Classical spins with Dzyaloshinskii–Moriya terms on the triangular lattice, with J₁ and D₁

The infinite triangular lattice consists of the integer points (x, y), with metric R² = x² + xy + y². Each site has a classical unit vector S in three dimensions, and each pair of class 1 has the energy J₁ S·S′ + D₁ n·(S×S′). For the separation (x, y) from S to S′, n is the shortest integer vector along (x + y, −x, −y).

class | R² | example | pairs per site
1 | 1 | (0,0) to (1,0) | 3

Bound the ground-state energy per site, E₀, for (J₁, D₁) = (−3, 2), (1, 2), (−1, −1) and (5, −3).

Decimal bounds are rounded outwards (lower ones down, upper ones up). Gaps come from the printed bounds.

The Luttinger–Tisza method relaxes |S| = 1 on every site to ⟨|S|²⟩ = 1 on average. The energy is then a quadratic form in Fourier modes, so E₀ ≥ min λ(k), where λ is the lowest eigenvalue of Λ = ½ Σ M e^(ik·r), summed over the separations r, with M the matrix of a bond S·MS′. Here k·r = ux + vy. The nonzero upper entries are
Λ(x,x) = Λ(y,y) = Λ(z,z) = J₁(cos u + cos(u−v) + cos v)
Λ(x,y) = D₁(i sin(u−v) − i sin v)
Λ(x,z) = D₁(i sin u + i sin(u−v))
Λ(y,z) = D₁(i sin u + i sin v)

Symmetric points of the zone, with some exact eigenvalues, are:
k₁ = (0°, 0°): 3J₁ (×3)
k₂ = (180°, 0°): −J₁ (×3)
k₃ = (−120°, 120°): −3J₁/2 (×3)

For (−3, 2), the largest singular value of M is √17 in class 1, so term by term E₀ ≥ −3·√17 ≥ −12.37.
In floating point, λ = −9, 3, 9/2 at the symmetric points. The least found is −10.7471, at k = (45.4°, 22.7°). A grid of N steps along each reciprocal period misses at most B(2π/N)²/8, where B sums bounds on Λ's second derivatives in those phases. With B = 24, the grids N = 8, 64, 8192 (refined only where needed, in interval arithmetic) have the least λ = −10.7067, −10.7470, −10.7471, and so prove E₀ ≥ −12.6, −10.776, −10.7472, in 0.2 s.
Coplanar spins at azimuth k·r on the site at r, with k = (22.7°, −22.7°), all at polar angle 90° (as whenever none is given), turning right-handedly about (0,1,−1) and averaged over a common phase, have energies per site, coupling by coupling, of (−7.6417, −3.1054) and E ≤ −10.7471. So −10.7472 ≤ E₀ ≤ −10.7471. Relative to the size of the upper bound, the gaps were 15% (terms) and 0.00093% (Luttinger–Tisza, all from the grid and rounding).

For (1, 2), the largest singular value of M is 3 in class 1, so term by term E₀ ≥ −3·3 = −9.
Here λ = 3, −1, −3/2 at the symmetric points. The least found is −4.5596, at k = (138.1°, 69.1°). With B = 16, the grids N = 8, 64, 8192 have the least λ = −4.4721, −4.5550, −4.55957, and so prove E₀ ≥ −5.8, −4.575, −4.5596.
Coplanar spins with k = (69.1°, −69.1°), turning right-handedly about (0,1,−1) and averaged over a common phase, have energies (−0.03200, −4.52757) and E ≤ −4.5595. So −4.5596 ≤ E₀ ≤ −4.5595. The gaps were 97% (terms) and 0.0022% (Luttinger–Tisza, all from the grid and rounding).

For (−1, −1), the largest singular value of M is √3 in class 1, so term by term E₀ ≥ −3·√3 ≥ −5.20.
Here λ = −3, 1, 3/2 at the symmetric points. The least found is −4.1644, at k = (58.9°, 29.4°). With B = 10, the grids N = 8, 64, 8192 have the least λ = −4.1463, −4.1632, −4.16437, and so prove E₀ ≥ −4.92, −4.176, −4.1644, in 0.1 s.
Coplanar spins with k = (58.9°, 29.4°), turning right-handedly about (1,−1,0) and averaged over a common phase, have energies (−2.25810, −1.90626) and E ≤ −4.1643. So −4.1644 ≤ E₀ ≤ −4.1643. The gaps were 25% (terms) and 0.0024% (Luttinger–Tisza, all from the grid and rounding).

For (5, −3), the largest singular value of M is √43 in class 1, so term by term E₀ ≥ −3·√43 ≥ −19.68.
Here λ = 15, −5, −15/2 at the symmetric points. The least found is −9.2910, at k = (−93.7°, 93.7°). With B = 38, the grids N = 8, 64, 8192 have the least λ = −9.2426, −9.2826, −9.2910, and so prove E₀ ≥ −12.2, −9.329, −9.2911.
Coplanar spins with k = (−93.7°, 93.7°), turning right-handedly about (0,1,−1) and averaged over a common phase, have energies (−5.60368, −3.68736) and E ≤ −9.2910. So −9.2911 ≤ E₀ ≤ −9.2910. The gaps were 112% (terms) and 0.0011% (Luttinger–Tisza, all from the grid and rounding).